Foreseeing from small pieces where a 2-RDM bound needs help: 8 electrons in 8 orbitals of 1-azabutadiene with its H5–C1–C2–C3 dihedral at 180°

1-azabutadiene (C₃H₅N, SMILES C=CC=N, with its heavy atoms numbered from the left), with its H5–C1–C2–C3 dihedral at 180°. Bond lengths in Å: C1–C2 1.33; C3–N 1.26; C1–H6 1.08. We keep 8 electrons in 8 localized RHF/6-31G* orbitals, and freeze the other 22. Filled in the mean field: 1 = σ(C1–C2), 2 = σ(C1–H6), 3 = π(C3–N), 4 = π(C1–C2). Empty: 5 = π*(C1–C2), 6 = π*(C3–N), 7 = σ*(C1–H6), 8 = σ*(C1–C2).

H = Σ h_pq E_pq + ½ Σ (pq|rs)(E_pq E_rs − δ_qr E_ps), where E_pq = a_p†a_q + b_p†b_q, and a and b annihilate up and down electrons. Our bounds are for this finite model, defined by these rounded integrals, with h_pq = h_qp, (pq|rs) = (qp|rs) = (rs|pq) and all others zero. Repulsion integrals under 12 were replaced by their mean field. All energies are in millihartree.
h11 = −3861, h22 = −3249, h33 = −2117, h44 = −2956, h55 = −2753, h66 = −1880, h77 = −2360, h88 = −2546, h12 = −139, h17 = −56, h18 = −121, h27 = −333, h28 = −85, h34 = −26, h35 = 127, h36 = −185, h45 = −120, h46 = 125, h56 = 4, h78 = −47
(11|11) = 773, (11|22) = 412, (11|33) = 209, (11|44) = 515, (11|55) = 518, (11|66) = 241, (11|77) = 425, (11|88) = 689, (22|22) = 702, (22|33) = 163, (22|44) = 362, (22|55) = 398, (22|66) = 180, (22|77) = 647, (22|88) = 423, (33|33) = 502, (33|44) = 215, (33|55) = 216, (33|66) = 495, (33|77) = 162, (33|88) = 213, (44|44) = 446, (44|55) = 458, (44|66) = 242, (44|77) = 362, (44|88) = 495, (55|55) = 498, (55|66) = 241, (55|77) = 398, (55|88) = 525, (66|66) = 531, (66|77) = 178, (66|88) = 243, (77|77) = 649, (77|88) = 435, (88|88) = 670
(12|12) = 14, (14|14) = 65, (15|15) = 24, (17|17) = 19, (18|18) = 144, (24|24) = 16, (25|25) = 25, (27|27) = 157, (28|28) = 20, (36|36) = 145, (45|45) = 132, (46|46) = 16, (48|48) = 27, (57|57) = 18, (58|58) = 41, (78|78) = 22
(11|27) = 103, (11|28) = 31, (11|35) = −33, (11|36) = 43, (11|46) = −54, (11|56) = 20, (22|12) = 23, (22|17) = 28, (22|18) = 84, (22|34) = −15, (22|35) = −31, (22|36) = 31, (22|45) = 108, (22|46) = −28, (33|18) = −23, (33|35) = 40, (33|36) = −46, (33|45) = −38, (33|46) = 42, (44|27) = 71, (44|28) = 17, (44|35) = −28, (44|36) = 41, (44|46) = −38, (44|56) = 16, (55|27) = 87, (55|28) = 13, (55|35) = −32, (55|36) = 38, (55|46) = −42, (55|56) = 17, (66|18) = −30, (66|34) = 17, (66|35) = 36, (66|45) = −45, (66|46) = 45, (77|12) = 15, (77|17) = 20, (77|18) = 90, (77|34) = −15, (77|35) = −31, (77|36) = 30, (77|45) = 104, (77|46) = −29, (88|27) = 107, (88|28) = 23, (88|35) = −34, (88|36) = 42, (88|46) = −50, (88|56) = 21
(12|17) = 15, (12|18) = 12, (12|78) = 13, (14|16) = −14, (14|25) = 17, (14|57) = 12, (14|58) = 47, (15|48) = 25, (17|78) = 18, (18|27) = 37, (18|34) = −13, (18|45) = 104, (18|56) = −22, (24|25) = 19, (24|57) = 14, (25|47) = 14, (25|57) = 19, (25|58) = 13, (27|45) = 35, (28|78) = 17, (34|36) = 20, (34|45) = −18, (35|36) = −14, (36|56) = 22, (45|56) = −25, (47|57) = 14

We want to raise a lower bound on the energy E of the lowest singlet. In a large molecule, trying every condition would be too slow. Can small pieces of it, as in the method of increments, tell us which to add? The variational 2-RDM (two-electron reduced density matrix) lower bound, or bootstrap, is a semidefinite program. Its unknowns are the one- and two-body moments (expectation values), and it minimizes ⟨H⟩ under conditions that the true state meets. The moments that it finds, the minimizer, need not be those of any state. They can be taken real, and averaged over spin rotations and the changes of orbitals' signs that leave H unchanged. We start with the sum rules ⟨N⟩ = 8, ⟨E_pq N⟩ = 8⟨E_pq⟩ and ⟨S²⟩ = 0, and with ⟨O†O⟩ ≥ 0 for every O that removes two electrons (the P condition), adds two (Q) or moves one (G). At each step we try several further conditions, and keep the cheapest that gains at least nine tenths as much as the best.

For orbital 1, say, α1 = a1†a1, β1 = b1†b1, α1′ = 1 − α1, n1 = E11, m1 = 2 − n1, S1 is its spin, and s1 and d1 project on single and double occupation. A configuration lists the number of electrons in each orbital. The upper bound comes from a trial state, here the lowest singlet eigenvector, at −14722.828. Its main configurations, with their weights rounded down, are 22220000 91.3%, 22020200 3.3%, 22202000 2.8%, 12211001 0.70%, 20220020 0.67%, 02220002 0.24%. Numbers are computed in floating point unless they are called proved. Proved bounds are rounded outwards. Unproved energies and gains can be off by 1 in their last digit, as we round them so that they add up. Working uses the printed numbers, an expectation value given without working uses the unrounded moments, and a 0 may be a small number rounded.

We group each empty orbital with the filled one with which it has the largest exchange integral (pq|pq), which gives {1,8}, {2,7}, {3,6} and {4,5}. A piece is a few of these groups, with the other orbitals frozen at their mean-field occupations. P, Q and G are exact for two electrons or two holes, so the error starts with pairs of groups. We compare them with the lowest singlet of each such piece that has two to four empty orbitals.
piece | filled orbitals | largest integral that excites both | gap
{1,2,7,8} | σ(C1–C2) and σ(C1–H6) | (18|27) = 37 | 0.448
{1,3,6,8} | σ(C1–C2) and π(C3–N) | none | 0.026
{1,4,5,8} | σ(C1–C2) and π(C1–C2) | (18|45) = 104 | 0.910
{2,3,6,7} | σ(C1–H6) and π(C3–N) | none | 0.027
{2,4,5,7} | σ(C1–H6) and π(C1–C2) | (27|45) = 35 | 2.171
{3,4,5,6} | π(C3–N) and π(C1–C2) | none | 0.412
If these errors simply added, the whole bound's would be 3.994.

Step 1. P, Q and G give −14729.318, which leaves a gap of 6.490. We show a few of the moments, rounded, in units of 10⁻⁴. We mostly pick ones that differ a lot from the trial state's, or that a test below depends on.
moment | meaning | trial state | minimizer
d7 | σ*(C1–H6) doubly occupied | 75 | 97
d8 | σ*(C1–C2) doubly occupied | 30 | 40
m2m3 | holes in σ(C1–H6) times holes in π(C3–N) | 13 | 319
m2n6 | holes in σ(C1–H6) times electrons in π*(C3–N) | 13 | 322
S5·S7 | spin correlation of π*(C1–C2) and σ*(C1–H6) | −10 | −14
S5·S8 | spin correlation of π*(C1–C2) and σ*(C1–C2) | −34 | −51
E51E84 | electrons from σ(C1–C2) to π*(C1–C2) and from π(C1–C2) to σ*(C1–C2) | 85 | −107
Against the trial state, the minimizer changes the terms of H that move no electrons by +9.55. Among the others, it saves most on moving two electrons from σ(C1–C2) and π(C1–C2) to π*(C1–C2) and σ*(C1–C2) (−2.79), then a pair from σ(C1–H6) to σ*(C1–H6) (−2.00), then a pair from π(C1–C2) to π*(C1–C2) (−1.95).
With K = n5 + n6 + n7 + n8 electrons excited, ⟨K(K − 1)⟩/⟨K⟩ would be 1 for double excitations alone. It is 1.10 in the trial state and 1.94 in the minimizer, whose excitations come in larger bunches.

To find the numbered tests, we scan thousands of simple inequalities at the minimizer, and pick a few that it breaks, favouring short ones with a large estimated gain.

(1) The spin of σ*(C1–C2) can't pair fully with σ(C1–C2) and π*(C1–C2) at once. They have spin j ≤ 1, and its product with a spin ½ is at least −(j + 1)/2. So S8·(S1 + S5) ≥ −s8.
⟨s8 + S1·S8 + S5·S8⟩ = 74 + (−47) + (−51) = −24, which is impossible. The trial state gives 2.2.

(2) X = α5 + α7 − β7 takes integer values, so X(X − 1) ≥ 0.
⟨½X(X − 1)⟩ = ⟨β7 + α5α7 − α5β7 − α7β7⟩ = 100 + 26 − 35 − 97 = −6, which is impossible. The trial state gives 3.2.

Erdahl's T1 condition is ⟨O†O + OO†⟩ ≥ 0 for any sum O of products of three annihilators. The three-body terms cancel. T2 is like T1, but for products of a creator followed by two annihilators. Braces limit O to some orbitals. Doublet or quartet limits O to that spin. We can ask that a few orbitals have a positive reduced density matrix, with only the electron numbers and spins that the other orbitals can complete. Its higher moments are new unknowns, shared with any other condition on those orbitals.
A condition's cost is its number of Lagrange multipliers: one for an equation or inequality, and r(r + 1)/2 for each spin block with r rows, which makes 6304 for P, Q and G. Its gain is the rise in the bound when we add it and solve again. Its gain in its piece is defined in the same way, for the piece made of its own orbitals, with the conditions kept so far that lie there.
condition | cost | gain in its piece | gain
T1 on {1,3,6,8} | 220 | 0.012 | 0.063
T1 on {2,3,6,7} | 220 | 0.014 | 0.068
T1 on {2,4,5,7} | 220 | 2.146 | 1.039
quartet T2 on {1,2,7,8} | 300 | 0.434 | 0.385
density matrix of {1,4,5,8} | 945 | 0.910 | 1.464
density matrix of {3,4,5,6} | 945 | 0.412 | 1.071
We keep the density matrix of {1,4,5,8}, and the gap falls to 5.026.

Step 2.
moment | meaning | trial state | minimizer
d7 | σ*(C1–H6) doubly occupied | 75 | 96
m2m3 | holes in σ(C1–H6) times holes in π(C3–N) | 13 | 285
m2n5 | holes in σ(C1–H6) times electrons in π*(C1–C2) | 35 | 167
m2n6 | holes in σ(C1–H6) times electrons in π*(C3–N) | 13 | 284
E54² | a pair from π(C1–C2) to π*(C1–C2) | −3366 | −3530
⟨K(K − 1)⟩/⟨K⟩ is 1.87, against 1.10 in the trial state.

The negative eigenvalues of the whole T1 matrix, over spin orbitals, add up to −2232 in those units, with most weight on products of the orbitals 345 (8%), 168 (7%), 257 (6%) and 346 (5%). Those of T2 add up to −9852, led by 3†26 (3%), 6†37 (3%), 4†27 (2%) and 6†45 (2%).

(3) W = 2 S5·S7 − S1·S7 vanishes unless σ*(C1–H6) has an unpaired electron. If only orbital 5 has one too, W ≥ −3/2, and if only 1 has, W ≥ −¼. If both have, W is ¼ in the quartet and −¼ ± ½√7 in the doublets. So, rounding down, W ≥ −(13/8) s7.
⟨(13/8) s7 + 2 S5·S7 − S1·S7⟩ = (13/8)(4) + 2(−10) − 3 = −16.5, which is impossible. The trial state gives 11.9.

(4) X = β5 + β7 − α2′ takes integer values, so X(X − 1) ≥ 0.
⟨½X(X − 1)⟩ = ⟨α2′ − α2′β5 − α2′β7 + β5β7⟩ = 101 − 45 − 96 + 30 = −10, which is impossible. The trial state gives 3.7.

T2′ extends T2 by letting each of its two squares add its own single annihilators, on any of the same orbitals, to O.
condition | cost | gain in its piece | gain
T1 on {1,3,6,8} | 220 | 0.012 | 0.042
T1 on {1,4,5,8} | 220 | 0.000 | 0.000
T1 on {3,4,5,6} | 220 | 0.405 | 0.832
quartet T2 on {1,2,7,8} | 300 | 0.434 | 0.385
density matrix of {2,4,5,7} | 945 | 2.171 | 1.808
density matrix of {3,4,5,6} | 945 | 0.412 | 1.015
T1 on {1,2,3,6,7,8} | 2695 | 0.467 | 0.582
T2′ on {2,3,6,7} | 2928 | 0.027 | 0.015
We keep the density matrix of {2,4,5,7}, and the gap falls to 3.218.

Step 3.
moment | meaning | trial state | minimizer
m2m3 | holes in σ(C1–H6) times holes in π(C3–N) | 13 | 280
m2n6 | holes in σ(C1–H6) times electrons in π*(C3–N) | 13 | 286
m3n7 | holes in π(C3–N) times electrons in σ*(C1–H6) | 13 | 250
E54² | a pair from π(C1–C2) to π*(C1–C2) | −3366 | −3501
E42E23 | electrons from σ(C1–H6) to π(C1–C2) and from π(C3–N) to σ(C1–H6) | 0 | −51
⟨K(K − 1)⟩/⟨K⟩ is 1.80, against 1.10 in the trial state.

(5) This tests the amplitude for moving an electron from π(C3–N) to π(C1–C2) with the T1 operators u = a2a4a7 and v = a2a3a7, writing (u,v) for ⟨u†v + vu†⟩.
(u,u) = ⟨α2α4α7 + α2′α4′α7′⟩ = ⟨α7 + α2′α4′ − α2′α7 − α4′α7⟩ = 91 + 9 − 87 − 13 = 0
(v,v) = ⟨α2α3α7 + α2′α3′α7′⟩ = ⟨α7 + α2′α3′ − α2′α7 − α3′α7⟩ = 91 + 70 − 87 − 65 = 9
(u,v) = ⟨−a4†a3α2′ + a4†a3α7⟩ = −(−16) + 5 = 21
For O = 3u − 2v, (O,O) = 9(0) + 4(9) − 12(21) = −216, which is impossible. The trial state gives 19.8.

From here on, if no candidate gains much, we also try T2′ on one or two pieces of three groups, which we pick by an estimate on the whole molecule.
condition | cost | gain in its piece | gain
T1 on {1,2,7,8} | 220 | 0.434 | 0.232
T1 on {1,4,5,8} | 220 | 0.000 | 0.000
T1 on {2,3,6,7} | 220 | 0.014 | 0.009
quartet T2 on {1,3,6,8} | 300 | 0.012 | 0.025
density matrix of {3,4,5,6} | 945 | 0.412 | 0.986
T2′ on {3,4,5,6} | 2928 | 0.412 | 0.858
quartet T2 on {1,3,4,5,6,8} | 4095 | 0.770 | 0.871
quartet T2 on {2,3,4,5,6,7} | 4095 | 0.893 | 0.836
We keep the density matrix of {3,4,5,6}, and the gap falls to 2.232.

Step 4.
moment | meaning | trial state | minimizer
m3n7 | holes in π(C3–N) times electrons in σ*(C1–H6) | 13 | 303
n6n7 | electrons in π*(C3–N) times electrons in σ*(C1–H6) | 13 | 318
E54² | a pair from π(C1–C2) to π*(C1–C2) | −3366 | −3451
E12E87 | electrons from σ(C1–H6) to σ(C1–C2) and from σ*(C1–H6) to σ*(C1–C2) | −3 | −27
E82E17 | electrons from σ(C1–H6) to σ*(C1–C2) and from σ*(C1–H6) to σ(C1–C2) | −3 | −24
Against the trial state, the minimizer changes the terms of H that move no electrons by +4.48. Among the others, it saves most on moving a pair from π(C1–C2) to π*(C1–C2) (−1.12), then two electrons from σ(C1–C2) and π(C1–C2) to π*(C1–C2) and σ*(C1–C2) (−1.04), then a pair from σ(C1–C2) to σ*(C1–C2) (−0.67).
⟨K(K − 1)⟩/⟨K⟩ is 1.63, against 1.10 in the trial state.

The negative eigenvalues of T1 add up to −1533, led by 337 (7%), 237 (6%), 156 (6%) and 266 (5%). Those of T2 add up to −6827, led by 6†37 (7%), 3†26 (5%), 6†36 (2%) and 7†66 (2%).

(6) This tests the amplitude for moving two electrons from σ(C1–H6) and σ*(C1–H6) to σ(C1–C2) and σ*(C1–C2) with the T1 operators u = a1b1a8, v = a1a2b7 and w = a1b2a7.
(u,u) = ⟨α1β1α8 + α1′β1′α8′⟩ = ⟨α8 + α1′β1′ − α1′α8 − β1′α8⟩ = 76 + 34 − 68 − 37 = 5
(v,v) = ⟨α1α2β7 + α1′α2′β7′⟩ = ⟨β7 + α1′α2′ − α1′β7 − α2′β7⟩ = 90 + 18 − 21 − 82 = 5
(w,w) = ⟨α1β2α7 + α1′β2′α7′⟩ = ⟨α7 + α1′β2′ − α1′α7 − β2′α7⟩ = 90 + 19 − 20 − 82 = 7
(u,v) = ⟨−a8†b1†b7a2⟩ = 12
(u,w) = ⟨a8†b1†b2a7⟩ = −13
(v,w) = ⟨−a2†b7†b2a7⟩ = −4
For O = 2u − v + w, (O,O) = 4(5) + 5 + 7 − 4(12) + 4(−13) − 2(−4) = −60, which is impossible. The trial state gives 26.5.

condition | cost | gain in its piece | gain
quartet T2 on {1,2,7,8} | 300 | 0.434 | 0.123
quartet T2 on {2,3,6,7} | 300 | 0.014 | 0.016
density matrix of {1,3,6,8} | 945 | 0.026 | 0.027
T1 on {1,2,3,6,7,8} | 2695 | 0.467 | 0.297
T1 on {2,3,4,5,6,7} | 2695 | 0.012 | 0.071
T2′ on {3,4,5,6} | 2928 | 0.000 | 0.000
quartet T2 on {1,3,4,5,6,8} | 4095 | 0.055 | 0.129
T2′ on {1,2,3,6,7,8} | 30201 | 0.524 | 0.552
T2′ on {1,2,4,5,7,8} | 30201 | 1.320 | 1.304
The last addition has cut the gain of T2′ on {3,4,5,6} from 0.858 to 0.000. We keep T2′ on {1,2,4,5,7,8}, and the gap falls to 0.928.

At two of the four steps, a condition with the largest gain in its piece also gained most in the whole. These four additions cost 33036. Leaving out each addition in turn would lose 0.015, 0.001, 0.954 and 1.304. For comparison, P, Q and G would leave 1.165 with all of T1 at a cost of 15792, or 0.118 with all of T2′ at a cost of 164856.

For the conditions that we kept, the Lagrange multipliers write H as a constant plus terms with nonnegative expectation values (a sum-of-squares certificate, too long to print). Rounding them and the trial state, checking in exact arithmetic and rounding the result outwards proves −14723.757 ≤ E ≤ −14722.828.
Evaluating the certificate in the trial state shows where the remaining gap is, rounded so as to add up: 0.019 in P, 0.126 in Q, 0.495 in G, 0.046 in the density matrix of {1,4,5,8}, 0.004 in the density matrix of {2,4,5,7}, 0.052 in the density matrix of {3,4,5,6} and 0.186 in T2′ on {1,2,4,5,7,8}.